Enclosing the natural occupation numbers of BeF⁻

BeF⁻ has a bond of 1.42 Å, with z pointing from Be to F. Ĥ is the Coulomb Hamiltonian of 10 electrons (4 more are frozen) in 8 orbitals: 3σ² 4σ² 1π⁴ 5σ² of Hartree–Fock (RHF) in aug-cc-pVDZ, and the 3 virtual combinations closest to the ANO-RCC-MB space. Its rounded integrals define a finite-basis problem, not the continuum one. Energies are in mEh, with totals counted from E(RHF) = −114.129 Eh. The Fock levels are 3σ −1351 (88% on F), 4σ −483 (96% on F), 1π −426 (95% on F), 5σ −37 (99% on Be), 2π 360 (95% on Be) and 6σ 595 (85% on Be). Percentages are uncertified weights of orbitals on atoms and, below, of vectors in excitations i → a of the RHF determinant (only the largest are listed).

ψ is the lowest of 328 ¹A₁ states (in C₂v), and n₁ ≥ … ≥ n₈ are the eigenvalues of its spin-summed one-electron density matrix. Given sharp floors L under its energy and β under the next level, bound them from the energies E and occupations of trial states φ: the normalized Møller–Plesset wavefunctions through a given order. Bounds are rounded outwards. Widths are taken from the printed bounds; other table entries, intermediate steps and diagnostics use unrounded values.

As an exception, sums of occupations come from their rounded bounds. The margin (±) from Weyl's inequality is rounded up.

The second ¹A₁ level (89% 5σ² → 2π²), rounded down, is β = 346. A verified Cholesky factorization of Ĥ − β plus a rank-one term proves that only ψ lies below it (this step needs the whole matrix, and is not timed below). A converged Temple bound gives L ≈ −30.909. By Eckart, the angle between φ and ψ has sin²θ ≤ (E − L)/(β − L). Half of any orbital's occupation is a probability, sin²α, and no measurement separates two states by more than their angle, so α moves by at most θ. By min–max this holds for each n_k.

Order 2 lies 1.4702 above L, so θ ≤ arcsin √(1.4702/376.909) ≈ 0.06250. Its n₆ = 0.0235 has α = 0.1087, so ψ's lies between 2 sin²(0.1087 − θ) and 2 sin²(0.1087 + θ), in [0.004, 0.059]. Its n₅ = 1.9599 has α = 1.4288, so ψ's lies between 2 sin²(1.4288 − θ) and 2 sin²(1.4288 + θ), in [1.917, 1.988]. Weyl's inequality with the trace distance gives only n₆ = 0.0235 ± 0.125, which does not even prove it positive. The last column divides by the uncertified true n₆ = 0.0362.
φ | dimension | ms to find φ | E − L | θ ≤ | true θ (uncertified) | n₅ of φ | of ψ | n₆ of φ | of ψ | width/n₆
RHF | 1 | <0.1 | 30.9 | 0.291 | 0.21 | 2 | [1.835, 2] | 0 | [0, 0.165] | 4.6
order 1 | 44 | 0.5 | 5.62 | 0.123 | 0.099 | 1.9805 | [1.903, 2] | 0.0132 | [0, 0.082] | 2.3
order 2 | 251 | 0.8 | 1.47 | 0.0625 | 0.045 | 1.9599 | [1.917, 1.988] | 0.0235 | [0.004, 0.059] | 1.5
order 3 | 328 | 1 | 0.600 | 0.0400 | 0.023 | 1.9485 | [1.920, 1.971] | 0.0309 | [0.014, 0.054] | 1.1
order 4 | 328 | 1 | 0.407 | 0.0329 | 0.012 | 1.9428 | [1.918, 1.963] | 0.0335 | [0.018, 0.053] | 0.97
order 6 | 328 | 2 | 0.396 | 0.0325 | 0.0082 | 1.9392 | [1.914, 1.960] | 0.0356 | [0.020, 0.055] | 0.97
order 8 | 328 | 2 | 0.478 | 0.0357 | 0.0086 | 1.9386 | [1.911, 1.961] | 0.0360 | [0.019, 0.058] | 1.1

With order 6's θ ≤ 0.0325:
occupation | φ's natural orbital | in φ | α | in ψ
n₁ | 64% 3σ | 1.9999 | 1.5641 | [1.9969, 2]
n₂ | 64% 4σ | 1.9939 | 1.5156 | [1.984, 1.999]
n₃, n₄ | 100% 1π | 1.9928 | 1.5106 | [1.982, 1.999]
n₅ | 99% 5σ | 1.9392 | 1.3956 | [1.914, 1.960]
n₆, n₇ | 100% 2π | 0.0356 | 0.1339 | [0.020, 0.055]
n₈ | 100% 6σ | 0.0102 | 0.0715 | [0.003, 0.022]

The weak occupations, from n₆ on, add up to [0.043, 0.132], while 10 less the others gives [0.043, 0.142]. Between 0.02 and 1.98, a common rule for choosing active orbitals, lies n₅, and n₆, n₇ and n₈ remain undecided. Lowering L by 0.1 would widen n₆ to [0.018, 0.058], by 1 to [0.010, 0.075] and by 10 to [0, 0.174].

Varying Be–F, with new orbitals, order 6 gives:
Be–F | E − L | β − L | θ ≤ | n₅ of φ | of ψ | n₆ of φ | of ψ
1.20 Å | 0.0603 | 435 | 0.0118 | 1.9561 (5σ) | [1.948, 1.963] | 0.0290 (2π) | [0.023, 0.035]
1.42 Å | 0.396 | 377 | 0.0325 | 1.9392 (5σ) | [1.914, 1.960] | 0.0356 (2π) | [0.020, 0.055]
1.70 Å | 2.14 | 333 | 0.0802 | 1.9142 (5σ) | [1.837, 1.968] | 0.0461 (2π) | [0.010, 0.107]
1.90 Å | 4.54 | 306 | 0.122 | 1.8962 (5σ) | [1.762, 1.977] | 0.0536 (2π) | [0.003, 0.160]
2.30 Å | 8.10 | 265 | 0.176 | 1.8651 (5σ) | [1.639, 1.985] | 0.0645 (2π) | [0, 0.244]